Landau levels with both Rashba and Dresselhaus coupling

An electron in the continuum plane has H = ½π² + 0.6(σ_xπ_y − σ_yπ_x) + 0.3(σ_xπ_x − σ_yπ_y) + σ_z, with π = p + (−y, x) for a field B = 2, Pauli matrices σ and ħ = m = e = 1. With n the Landau index, the parity (−1)ⁿσ_z is conserved. Enclose E, the lowest Landau level of parity +1.

Bounds, including intermediate ones, are rounded outwards (lower ones down, upper ones up). Relative gaps come from the printed numbers.

The state (n, σ_z) has energy 2(n + ½) + σ_z. The Rashba term joins (n, ↑) to (n + 1, ↓), with the squared element 2·2·0.6²(n + 1) = 1.44(n + 1). The Dresselhaus term joins (n, ↓) to (n + 1, ↑), with 0.36(n + 1). The sector is a chain with energies aᵢ and bonds bᵢ from i to i + 1:
i | n, spin | aᵢ | bᵢ²
0 | 0, ↑ | 2 | 1.44
1 | 1, ↓ | 2 | 0.72
2 | 2, ↑ | 6 | 4.32
3 | 3, ↓ | 6 | 1.44
4 | 4, ↑ | 10 | 7.2
5 | 5, ↓ | 10 | 2.16
6 | 6, ↑ | 14 | 10.08
7 | 7, ↓ | 14 | 2.88

Completing the square on the lowering operator leaves 1 + 1 − 0.72 = 1.28 for ↑ and 1 − 1 − 0.18 = −0.18 for ↓, so H ≥ −0.18.

Cutting the chain gives upper bounds. For lower bounds, Cauchy–Schwarz trades each bond b of the tail for shifts −w and −b²/w of its two sites. If the tail then stays above ε, there are at most as many levels below ε as negative pivots dᵢ = aᵢ − ε − bᵢ²/dᵢ₊₁.

Keep 3 sites, with w alternating between 0.85 and 0.18 from b₂ on. Site 3 becomes 6 − 0.18 − 4.32/0.85 ≥ 0.737, and site 4 becomes 10 − 0.85 − 1.44/0.18 ≥ 1.150. Every two sites these rise by 0.61 and 0. At ε = 0.716:
  d₂ = 5.284 − 0.85 ≈ 4.434
  d₁ = 1.284 − 0.72/4.434 ≈ 1.12162
  d₀ = 1.284 − 1.44/1.12162 ≈ 0.00014
With no negative pivots, E ≥ 0.716. The plain cut at ε = 0.730 has
  d₂ = 5.27
  d₁ = 1.27 − 0.72/5.27 ≈ 1.13338
  d₀ = 1.27 − 1.44/1.13338 ≈ −0.00054
With one negative pivot, E ≤ 0.730.

Keep 6 sites, with w alternating between 0.18 and 0.77 from b₅ on. Site 6 becomes 14 − 0.77 − 2.16/0.18 ≥ 1.23000000, and site 7 becomes 14 − 0.18 − 10.08/0.77 ≥ 0.72909090. Every two sites these rise by 0 and 0.26. At ε = 0.71616605:
  d₅ = 9.28383395 − 0.18 ≈ 9.10383395
  d₄ = 9.28383395 − 7.2/9.10383395 ≈ 8.492958365
  d₃ = 5.28383395 − 1.44/8.492958365 ≈ 5.1142817235
  d₂ = 5.28383395 − 4.32/5.1142817235 ≈ 4.439140553
  d₁ = 1.28383395 − 0.72/4.439140553 ≈ 1.1216403922
  d₀ = 1.28383395 − 1.44/1.1216403922 ≈ 0.000000014
With no negative pivots, E ≥ 0.71616605. The plain cut at ε = 0.71616702 has
  d₅ = 9.28383298
  d₄ = 9.28383298 − 7.2/9.28383298 ≈ 8.508291238
  d₃ = 5.28383298 − 1.44/8.508291238 ≈ 5.1145863052
  d₂ = 5.28383298 − 4.32/5.1145863052 ≈ 4.4391898863
  d₁ = 1.28383298 − 0.72/4.4391898863 ≈ 1.12164122465
  d₀ = 1.28383298 − 1.44/1.12164122465 ≈ −0.0000000036
With one negative pivot, E ≤ 0.71616702.

In exact arithmetic, with gaps relative to the cyclotron energy 2:
sites | first w | lower | upper | relative gap | seconds
1 | 1.3 | 0.6 | 2.1 | 0.75 | 0.03
2 | 0.18 | 0.706 | 0.801 | 0.048 | 0.04
3 | 0.85 | 0.716 | 0.730 | 0.0070 | 0.03
4 | 0.18 | 0.71613 | 0.71668 | 2.8e-4 | 0.04
5 | 0.8 | 0.716165 | 0.716212 | 2.4e-5 | 0.04
6 | 0.18 | 0.71616605 | 0.71616702 | 4.9e-7 | 0.03
8 | 0.18 | 0.71616609655 | 0.71616609734 | 4.0e-10 | 0.04

The eigenstate's weights on sites 0 to 5 are about 0.4559, 0.5218, 0.0191, 0.0031, 6.3e-5 and 5.5e-6 (uncertified). They give ⟨σ_z⟩ ≈ −0.050.

The first three levels of each parity:
parity | level | lower | upper
+1 | 1 | 0.71616 | 0.71617
+1 | 2 | 2.97933 | 2.97934
+1 | 3 | 4.00515 | 4.00516
−1 | 1 | −0.10654 | −0.10653
−1 | 2 | 2.25677 | 2.25678
−1 | 3 | 5.10894 | 5.10895
The ground level has parity −1, and the first gap lies between 0.82269 and 0.82271, against 2 without spin–orbit coupling.